Ground-state energy in the plane of jellium with the softened repulsion 1/√(r² + 2)

Identical classical particles lie in the plane at mean density 1, with the pair energy v(r) = 1/√(r² + 2). A uniform neutralizing background removes the k = 0 Fourier component. Bound e₀, the infimum of the energy per particle e over all periodic configurations, with any cell and any number of particles in it.

Bounds are rounded outwards (lower ones down, upper ones up). Gaps come from the printed bounds.

The potential is a mixture of Gaussians, v = ∫ exp(−τr²) dμ with dμ = τ^(−1/2) exp(−2τ) dτ/√π. Each is positive and has a positive transform, so it contributes at least the larger of 0 and [(π/τ) − 1]/2, before the background is subtracted. So split v at τ = π into the narrow part s and the wide part w, with ŵ(k) = ∫₀^π (π/τ) exp(−π²k²/τ) dμ. Poisson summation gives
e = b + ½ Σ n s(r) + ½ Σ m ŵ(k),
where n is the mean number of partners at distance r, m ≥ 0 is the Bragg intensity at |k| > 0 (1 for each reciprocal vector of a lattice), and transforms use exp(−2πik·x). Both sums are nonnegative, as in Onsager's argument, so e₀ ≥ b = [−ŝ(0) − w(0)]/2 ≈ (−0.000244996 − 0.706829065)/2, which rounds down to −0.35353704.

Crystals, with both sums taken over all shells and their tails bounded:
crystal | first two r (n) | ½ Σ n s | first two k (m) | ½ Σ m ŵ | e, at most
triangular | 1.075 (6), 1.861 (6) | 0.0000144 | 1.075 (6), 1.861 (6) | 0.0001685 | −0.3533541
square | 1 (4), 1.414 (4) | 0.0000169 | 1 (4), 1.414 (4) | 0.0002484 | −0.3532717
honeycomb | 0.877 (3), 1.52 (6) | 0.00002754 | 0.76 (1.5), 1.316 (6) | 0.00112954 | −0.3523799
kagome | 0.931 (4), 1.612 (4) | 0.0000261 | 0.62 (0.67), 1.075 (0.67) | 0.0021872 | −0.3513237
Carried to more digits, the first has e ≤ −0.35335417394243.

The sums can't both be small. For any radial Schwartz function g, Σ n g(r) − Σ m ĝ(k) = ĝ(0) − g(0), so g ≤ s and ĝ ≥ −ŵ give Cohn and Kumar's bound e₀ ≥ b + [ĝ(0) − g(0)]/2. One shell, the same in r and k, satisfies this identity for every cubic in x = πr² times e⁻ˣ if 2x² − 9x + 6 = 0 and n = m = eˣ/(2x − 1). The larger root is x = 3.686, so r = 1.0832 and n = 6.260. A cubic can thus gain at most (6.260/2)(4.489×10⁻⁶ + 5.126×10⁻⁵), which rounds up to 0.000175. With x = πr² and y = πk², the transform takes x, x², x³ times e⁻ˣ to 1 − y, 2 − 4y + y², 6 − 18y + 9y² − y³ times e⁻ʸ. So
g = (−0.001742 − 0.0001119x + 0.0004858x² − (8.525×10⁻⁵)x³) e⁻ˣ has
ĝ = (−0.0013938 − 0.0002968y − 0.00028145y² + (8.525×10⁻⁵)y³) e⁻ʸ.
Interval arithmetic proves both inequalities for this pair, which gains 0.0001741: e₀ ≥ −0.3533630.

Optimized polynomials, verified in the same way. Gaps are relative to the correlation energy, 0.3534, by which the upper bound undercuts the 0 of uncorrelated particles. The shells (uncertified) are the first with a weight over 0.001 in the relaxed optimum, the cheapest n, m ≥ 0 that obey Poisson's formula to that degree. No configuration need have them.
degree | r (n) | k (m) | lower bound | gap | seconds
3 | 1.083 (6.26) | 1.083 (6.26) | −0.35336253 | 0.0024% | 0.07
7 | 1.075 (6.03), 1.92 (9.31) | 1.075 (6.03), 1.92 (9.31) | −0.353355023 | 0.00024% | 0.1
11 | 1.075 (6.01), 1.884 (7.32) | 1.075 (6.01), 1.884 (7.32) | −0.35335444 | 7.5×10⁻⁵% | 0.2
19 | 1.075 (6), 1.861 (6) | 1.075 (6), 1.861 (6) | −0.35335417449 | 1.5×10⁻⁷% | 0.2
31 | 1.075 (6), 1.861 (6) | 1.075 (6), 1.861 (6) | −0.35335417394323 | 2.3×10⁻¹⁰% | 0.5
So −0.35335417394323 ≤ e₀ ≤ −0.35335417394243.

With the g of degree 31, Σ n (s − g) is at most twice the gap of 8.0×10⁻¹³ in any configuration at least as good as the best crystal here. For r ≤ 0.85, s − g ≥ 7.3×10⁻⁵, so a particle averages at most 2.2×10⁻⁸ partners there, where an ideal gas has 2.3. For r ≤ 0.95, s − g ≥ 1.7×10⁻⁵, so a particle averages at most 9.5×10⁻⁸ partners there, where an ideal gas has 2.8. For 1.25 ≤ r ≤ 1.55, s − g ≥ 4.3×10⁻⁶, so a particle averages at most 3.8×10⁻⁷ partners there, where an ideal gas has 2.6.